Anticommuting sets for the Ising model in a tilted field on an infinite ladder with crossed diagonals

Each site has a spin ½ with Pauli matrices X, Y, Z, and a string is a product of these. H is the sum of h over all shifts of the site numbers by multiples of 2. Enclose the ground-state energy per cell, e₀, for
  (a) h = −Z₁Z₂ − Z₁Z₃ − Z₁Z₄ − Z₂Z₃ − Z₂Z₄ − 3X₁ − 3X₂ − Z₁ − Z₂
  (b) h = −2Z₁Z₂ − 2Z₁Z₃ − 2Z₁Z₄ − 2Z₂Z₃ − 2Z₂Z₄ − 5X₁ − 5X₂ − 2Z₁ − 2Z₂
  (c) h = −3Z₁Z₂ − 4Z₁Z₃ − 3Z₁Z₄ − 3Z₂Z₃ − 4Z₂Z₄ − X₁ − X₂ − 2Z₁ − 2Z₂

Bounds are rounded outwards (lower ones down, upper ones up). Percentages come from the rounded numbers as printed.

(a) Giving each term its own lowest eigenvalue, e₀ ≥ −13. After averaging the state over shifts, a string and its shifts have the same mean. These terms anticommute:
  Z₁Z₂ with X₁, X₂
  Z₁Z₃ with X₁, X₃
  Z₁Z₄ with X₁, X₄
  Z₂Z₃ with X₂, X₃
  Z₂Z₄ with X₂, X₄
  X₁ with Z₁
  X₂ with Z₂
A sum Σ aP of mutually anticommuting strings squares to Σ a², so it is at least −√(Σ a²). Splitting the terms into such groups,
  −3X₁ − Z₁ ≥ −√(9 + 1) = −√10
  −3X₂ − Z₂ ≥ −√(9 + 1) = −√10
  −Z₁Z₂ − Z₁Z₃ − Z₂Z₃ − Z₁Z₄ − Z₂Z₄ ≥ −5 (term by term)
and e₀ ≥ −5 − 2√10 ≥ −11.3246.

Putting a = ⟨P⟩ gives Σ⟨P⟩² ≤ 1 on any such set. These inequalities can be added with weights, even where the sets overlap. The weighted sets
  2 × {X₁, Z₁}
  2 × {X₂, Z₂}
  2 × {Z₁Z₂, X₁}
  2 × {Z₁Z₃, X₁}
  2 × {Z₂Z₃, X₂}
  1 × {Z₁Z₄, X₁}
  1 × {Z₁Z₄, X₄}
  2 × {Z₂Z₄, X₂}
add up to 2⟨Z₁Z₂⟩² + 2⟨Z₁Z₃⟩² + 2⟨Z₁Z₄⟩² + 2⟨Z₂Z₃⟩² + 2⟨Z₂Z₄⟩² + 7⟨X₁⟩² + 7⟨X₂⟩² + 2⟨Z₁⟩² + 2⟨Z₂⟩² ≤ 14. By Cauchy–Schwarz, with each squared coupling divided by its coefficient in that sum,
  ⟨h⟩² ≤ 14·(1/2 + 1/2 + 1/2 + 1/2 + 1/2 + 9/7 + 9/7 + 1/2 + 1/2) = 85,
so e₀ ≥ −√85 ≥ −9.2196.

For an upper bound, take these blocks side by side (unnormalized, with Z = 1 on ↑), repeated every two sites:
  4|↑⟩ + |↓⟩ on site 1, with ⟨X₁⟩ = 8/17, ⟨Z₁⟩ = 15/17
  4|↑⟩ + |↓⟩ on site 2, with ⟨X₂⟩ = 8/17, ⟨Z₂⟩ = 15/17
A term's mean is the product of its parts' means in the blocks. This gives ⟨h⟩ = −(15/17)·(15/17) − (15/17)·(15/17) − (15/17)·(15/17) − (15/17)·(15/17) − (15/17)·(15/17) − 3·(8/17) − 3·(8/17) − 15/17 − 15/17 = −2451/289 ≤ −8.4809.

Hence −9.2196 ≤ e₀ ≤ −8.4809, a gap of 8.7% of the trial energy's depth below the spectrum's mean (at 0). A ring of 12 sites gives −8.498 (uncertified).

(b) Term by term, e₀ ≥ −24. Grouping the terms,
  −5X₁ − 2Z₁ ≥ −√(25 + 4) = −√29
  −5X₂ − 2Z₂ ≥ −√(25 + 4) = −√29
  −2Z₁Z₂ − 2Z₁Z₃ − 2Z₂Z₃ − 2Z₁Z₄ − 2Z₂Z₄ ≥ −10 (term by term)
and e₀ ≥ −10 − 2√29 ≥ −20.7704.

The weighted sets
  2 × {X₁, Z₁}
  2 × {X₂, Z₂}
  2 × {Z₁Z₂, X₁}
  2 × {Z₁Z₃, X₁}
  2 × {Z₂Z₃, X₂}
  1 × {Z₁Z₄, X₁}
  1 × {Z₁Z₄, X₄}
  2 × {Z₂Z₄, X₂}
add up to 2⟨Z₁Z₂⟩² + 2⟨Z₁Z₃⟩² + 2⟨Z₁Z₄⟩² + 2⟨Z₂Z₃⟩² + 2⟨Z₂Z₄⟩² + 7⟨X₁⟩² + 7⟨X₂⟩² + 2⟨Z₁⟩² + 2⟨Z₂⟩² ≤ 14. By Cauchy–Schwarz,
  ⟨h⟩² ≤ 14·(4/2 + 4/2 + 4/2 + 4/2 + 4/2 + 25/7 + 25/7 + 4/2 + 4/2) = 296,
so e₀ ≥ −2√74 ≥ −17.2047.

For an upper bound, take these blocks side by side, repeated every two sites:
  5|↑⟩ + |↓⟩ on site 1, with ⟨X₁⟩ = 5/13, ⟨Z₁⟩ = 12/13
  5|↑⟩ + |↓⟩ on site 2, with ⟨X₂⟩ = 5/13, ⟨Z₂⟩ = 12/13
This gives ⟨h⟩ = −2·(12/13)·(12/13) − 2·(12/13)·(12/13) − 2·(12/13)·(12/13) − 2·(12/13)·(12/13) − 2·(12/13)·(12/13) − 5·(5/13) − 5·(5/13) − 2·(12/13) − 2·(12/13) = −2714/169 ≤ −16.0591.

Hence −17.2047 ≤ e₀ ≤ −16.0591, a gap of 7.1% of the trial energy's depth below the spectrum's mean (at 0). A ring of 12 sites gives −16.082.

(c) Term by term, e₀ ≥ −23. Grouping the terms,
  −X₁ − 4Z₁Z₃ ≥ −√(1 + 16) = −√17
  −X₂ − 4Z₂Z₄ ≥ −√(1 + 16) = −√17
  −2Z₁ − 2Z₂ − 3Z₁Z₂ − 3Z₂Z₃ − 3Z₁Z₄ ≥ −13 (term by term)
and e₀ ≥ −13 − 2√17 ≥ −21.2463.

The weighted sets
  2 × {X₁, Z₁}
  2 × {X₂, Z₂}
  3 × {Z₁Z₂, X₁}
  4 × {Z₁Z₃, X₁}
  3 × {Z₂Z₃, X₂}
  1 × {Z₁Z₄, X₁}
  2 × {Z₁Z₄, X₄}
  4 × {Z₂Z₄, X₂}
add up to 3⟨Z₁Z₂⟩² + 4⟨Z₁Z₃⟩² + 3⟨Z₁Z₄⟩² + 3⟨Z₂Z₃⟩² + 4⟨Z₂Z₄⟩² + 10⟨X₁⟩² + 11⟨X₂⟩² + 2⟨Z₁⟩² + 2⟨Z₂⟩² ≤ 21. By Cauchy–Schwarz,
  ⟨h⟩² ≤ 21·(9/3 + 16/4 + 9/3 + 9/3 + 16/4 + 1/10 + 1/11 + 4/2 + 4/2) = 48951/110,
so e₀ ≥ −21.0953.

For an upper bound, take the state with Z₁ = Z₂ = 1, repeated every two sites. Only products of the fixed strings have nonzero means, so ⟨Z₁Z₂⟩ = ⟨Z₁Z₃⟩ = ⟨Z₁Z₄⟩ = ⟨Z₂Z₃⟩ = ⟨Z₂Z₄⟩ = 1, ⟨X₁⟩ = ⟨X₂⟩ = 0. This gives ⟨h⟩ = −3 − 4 − 3 − 3 − 4 − 2 − 2 = −21.

Hence −21.0953 ≤ e₀ ≤ −21, a gap of 0.45% of the trial energy's depth below the spectrum's mean (at 0). A ring of 12 sites gives −21.053.